A renormalized lower bound for the transverse-field Ising chain

Each site n ∈ ℤ has a spin ½, with Pauli matrices Xₙ, Yₙ, Zₙ, and

H = Σₙ [−XₙXₙ₊₁ − Zₙ].

Bound the ground-state energy per site, e, by consistent marginals that a matrix-product tensor compresses.

Bounds are rounded outwards (lower ones down, upper ones up). Gaps come from the printed numbers.

Take the matrix-product state with A(↑) = [[15, 2], [2, 8]] and A(↓) = [[7, −5], [−5, −5]]. On the entries 11, 12, 22 of a symmetric M, its transfer map M → ΣAMAᵀ is [[274, −10, 29], [−5, 114, 41], [29, 82, 89]], with leading eigenvalue 278.46. Contracting with the fixed point [[0.864, 0.008], [0.008, 0.136]] (shown rounded) on both sides gives ⟨XₙXₙ₊₁⟩ = 0.66755 and ⟨Zₙ⟩ = 0.60488, so e ≤ −1.2724. Bond dimension χ = 48 gives e ≤ −1.27323. The best product state found has −1.25000, which puts the correlation energy at about 0.02323. Gaps to −1.27323, in brackets below, are fractions of that.

Minimizing the energy over density matrices of a window whose left and right marginals agree gives e ≥ −1.415 on 2 sites (610%), −1.334 on 3 (262%), −1.307 on 4 (145%), −1.295 on 5 (94%), −1.288 on 6 (64%), −1.284 on 7 (46%) and −1.2815 on 8 (36%), the last in 14 s.

Beyond six sites, keep only ω = (1⊗W⊗1)ρ(1⊗W⊗1)ᵀ, of side 4χ², where W sends the inner spins to the product of their matrices: ↑↑ → [[229, 46], [46, 68]], ↑↓ → [[95, −85], [−26, −50]], ↓↑ → [[95, −26], [−85, −50]], ↓↓ → [[74, −10], [−10, 50]], and so on. If R and L multiply in one more spin's matrix on the right and on the left, the next length's ω′ ⪰ 0 has tr_right ω′ = (1⊗R)ω(1⊗R)ᵀ and tr_left ω′ = (L⊗1)ω(L⊗1)ᵀ. The state is also averaged over the rotation by π about z, which the six-site ρ must respect. The true state meets all these conditions whatever the tensor, so each entry below is a lower bound on e. A column ends when it stalls, closes the gap or reaches a preset length.

sites | side of ρ | the tensor above | a χ = 3 tensor with energy −1.27306 | a χ = 4 tensor with energy −1.27319
8 | 256 | −1.2815 (36%), 0.1 s | −1.2815 (36%), 0.5 s | −1.2815 (36%), 3 s
12 | 4096 | −1.2770 (16%), 0.2 s | −1.2769 (16%), 2 s | −1.2769 (16%), 12 s
16 | 65536 | −1.27551 (9.8%), 0.3 s | −1.2753 (8.9%), 2 s | −1.2753 (8.9%), 20 s
24 | 2²⁴ | −1.2747 (6.3%), 0.5 s | −1.27416 (4.0%), 5 s | −1.27415 (4.0%), 42 s
32 | 2³² | −1.2744 (5.0%), 1 s | −1.27378 (2.4%), 8 s | not run

Compression leaves a gap of 0.00055 at best in this table, 15 times smaller than the 0.00827 of eight full sites. A random χ = 2 tensor gives −1.2792 (26%) on 12 sites. Altogether −1.27378 ≤ e ≤ −1.27323. The lower bound comes from the table's entry for 32 sites and χ = 3, and the upper from the state with χ = 48, by separate certificates that are not printed.

uncertified mean | optimum on 32 sites, χ = 3 | a trial state of large χ
XₙXₙ₊₁ | 0.6368 | 0.6370
Zₙ | 0.6370 | 0.6363